Eight impenetrable particles of unequal masses

Point particles of masses 2, 2, 1, 4, 4, 1, 3 and 4 keep that order in a hard box of length 1. H = −Σ(1/mᵢ)∂ᵢ², and ψ vanishes at every contact, so this is a billiard in an 8-simplex. Bound its ground energy E, in units of π².

Bounds are rounded outwards (lower ones down, upper ones up). Percentages come from the printed bounds.

Equal masses m are free fermions with E = 204/m, and adding mass lowers E, so 51 ≤ E ≤ 204.

Let s₀, …, s₈ be the gaps. Their product φ is positive, and its local energy Hφ/φ, whose minimum is a lower bound (Barta), is 1/(s₀s₁) + 1/(s₁s₂) + 2/(s₂s₃) + 1/(2s₃s₄) + 1/(2s₄s₅) + 2/(s₅s₆) + 2/(3s₆s₇) + 1/(2s₇s₈). Apply AM–GM with the weights (7, 4, 8, 3, 3, 8, 3, 5)/41. The resulting monomial is least at s = (7, 11, 12, 11, 6, 11, 11, 8, 5)/82, so π²E ≥ 8×41³/(5⁵·6⁶·7⁷·8²⁸·9³·11⁴⁴·12¹⁸·14⁷·20⁵)^(1/41), or E ≥ 59.08.

Dropping the kinetic energy of every (k + 1)-th particle turns it into a wall that may stand anywhere. A block between walls costs e/length², and by Hölder the blocks together cost at least (Σ∛e)³. Unequal blocks are triangles and tetrahedra, certified by finite elements. Their e and all cube roots are rounded down.

k | frozen particles | blocks' masses and e | cost
1 | 1, 3, 5, 7 | (2) 1/2; (4) 1/4; (1) 1; (4) 1/4 | (0.793 + 0.629 + 1 + 0.629)³ ≥ 28.40
1 | 2, 4, 6, 8 | (2) 1/2; (1) 1; (4) 1/4; (3) 1/3 | (0.793 + 1 + 0.629 + 0.693)³ ≥ 30.22
2 | 1, 4, 7 | (2, 1) 3.643; (4, 1) 2.812; (4) 1/4 | (1.538 + 1.411 + 0.629)³ ≥ 45.80
2 | 2, 5, 8 | (2) 1/2; (1, 4) 2.812; (1, 3) 3.111 | (0.793 + 1.411 + 1.459)³ ≥ 49.14
2 | 3, 6 | (2, 2) 5/2; (4, 4) 5/4; (3, 4) 1.450 | (1.357 + 1.077 + 1.131)³ ≥ 45.30
3 | 1, 5 | (2, 1, 4) 7.369; (1, 3, 4) 6.752 | (1.945 + 1.890)³ ≥ 56.40
3 | 2, 6 | (2) 1/2; (1, 4, 4) 6.327; (3, 4) 1.450 | (0.793 + 1.849 + 1.131)³ ≥ 53.71
3 | 3, 7 | (2, 2) 5/2; (4, 4, 1) 6.327; (4) 1/4 | (1.357 + 1.849 + 0.629)³ ≥ 56.40
3 | 4, 8 | (2, 2, 1) 9.163; (4, 1, 3) 6.515 | (2.092 + 1.867)³ ≥ 62.05

Each particle moves in k of its k + 1 rows, so E ≥ 28.40 + 30.22 ≥ 58.62, E ≥ (45.80 + 49.14 + 45.30)/2 ≥ 70.12 and E ≥ (56.40 + 53.71 + 56.40 + 62.05)/3 ≥ 76.18. From above, try Πsᵃ, with a power a for each gap.

gap | adjacent Σ1/m | a | Σ(1/m)/(2a − 1) | mean s
s₀ | 1/2 | 5/4 | 1/3 | 3.5/35.5 = 0.099
s₁ | 1/2 + 1/2 = 1 | 3/2 | 1/2 | 4/35.5 = 0.113
s₂ | 1/2 + 1 = 3/2 | 7/4 | 3/5 | 4.5/35.5 = 0.127
s₃ | 1 + 1/4 = 5/4 | 7/4 | 1/2 | 4.5/35.5 = 0.127
s₄ | 1/4 + 1/4 = 1/2 | 5/4 | 1/3 | 3.5/35.5 = 0.099
s₅ | 1/4 + 1 = 5/4 | 7/4 | 1/2 | 4.5/35.5 = 0.127
s₆ | 1 + 1/3 = 4/3 | 7/4 | 8/15 | 4.5/35.5 = 0.127
s₇ | 1/3 + 1/4 = 7/12 | 5/4 | 7/18 | 3.5/35.5 = 0.099
s₈ | 1/4 | 1 | 1/4 | 3/35.5 = 0.085

With Σ(2a + 1) = 35.5 and the fourth column's sum, Dirichlet's integral gives π²E ≤ 34.5×33.5×(709/180)/4. A polynomial factor improves on it:

degree | terms | E ≤ | excess over 76.18 | time
0 | 1 | 115.4 | 51% | 10 ms
1 | 9 | 114.5 | 50% | 10 ms
2 | 45 | 105.3 | 38% | 20 ms
3 | 165 | 103.0 | 35% | 0.1 s

So 76.18 ≤ E ≤ 103.0, where the lower bound is that of k = 3. The last trial state has the mean gaps (0.094, 0.118, 0.135, 0.128, 0.095, 0.127, 0.129, 0.098, 0.076).